Bazley's bounds for two particles on a sphere around a magnetic monopole, with inverse-quartic repulsion

Two charged particles on a sphere that is pierced evenly by two flux quanta have H = ½(π₁² + π₂²) + V, with V = 50/r⁴ along the chord r, for unit radius. The π are kinetic momenta, every Landau level is kept, and there is no Zeeman term. E is the lowest level with total angular momentum 0, whose states are spatially symmetric.

Bounds are rounded outwards (lower ones down, upper ones up); a tiny safety margin can shift even round values. Gaps come from the printed numbers.

Write the state as f(r) times the free state in the lowest Landau level. On f, H = 1 + K + V, and means ⟨…⟩ have the weight r⁵ on [0, 2]. Here Krᵏ = ¼k(k + 6) rᵏ − k(k + 4) rᵏ⁻², so Kr² = −12 + 4r². ⟨Krᵏ⟩ = 0 gives ⟨r⁻⁴⟩ = 3/16, ⟨r⁻²⟩ = 3/8, ⟨r²⟩ = 3, ⟨r⁴⟩ = 48/5, ⟨r⁶⟩ = 32 and ⟨r⁸⟩ = 768/7.

K has eigenfunctions f₀ = 1 and f₁ = 1 − (1/3)r², at 0 and 4, and ⟨f₁²⟩ = ⟨1 − (2/3)r² + (1/9)r⁴⟩ = 1 − 2 + 16/15 = 1/15. If P projects on the first n, Schwarz's inequality gives Bazley's V ≥ P(PV⁻¹P)⁻¹P. K plus this smaller operator is an n × n matrix with all other levels untouched, so its levels are lower bounds. V⁻¹ = r⁴/50 needs
⟨f₀|r⁴|f₀⟩ = ⟨r⁴⟩ = 48/5
⟨f₀|r⁴|f₁⟩ = ⟨r⁴ − (1/3)r⁶⟩ = 48/5 − 32/3 = −16/15
⟨f₁|r⁴|f₁⟩ = ⟨r⁴ − (2/3)r⁶ + (1/9)r⁸⟩ = 48/5 − 64/3 + 256/21 = 16/35.
Normalized, V⁻¹ ≈ [[0.1920, −0.08262], [−0.08262, 0.1371]], which is inverted before rounding.
n = 1 gives the level 50/(48/5) ≈ 5.208, but f₁ stays at 4, so only E − 1 ≥ 4.
For n = 2, inverting and adding K gives [[7.031, 4.236], [4.236, 13.844]], with lowest eigenvalue 10.4375 − √(3.4065² + 4.236²) ≈ 5.002 < 10, so E − 1 ≥ 5.001.

From above, ⟨1/r⁴ − (1/3)/r²⟩ = 3/16 − 1/8 = 1/16 and ⟨1/r⁴ − (2/3)/r² + 1/9⟩ = 3/16 − 1/4 + 1/9 = 7/144 give the Ritz matrix [[9.375, 12.103], [12.103, 40.458]], with lowest eigenvalue 24.9165 − √(15.5415² + 12.103²) ≈ 5.218. Here are the bounds on E − 1, with gaps relative to V's shift of this level, about 5.03.
n | lower | upper | gap
1 | 4.000 | 9.376 | 107%
2 | 5.001 | 5.219 | 4.3%
4 | 5.03272 | 5.03292 | 0.0040%
8 | 5.03275830 | 5.03275881 | 1.0×10⁻⁵%
16 | 5.03275865003 | 5.03275865017 | 2.8×10⁻⁹%
Altogether 6.03275865003 ≤ E ≤ 6.03275865017.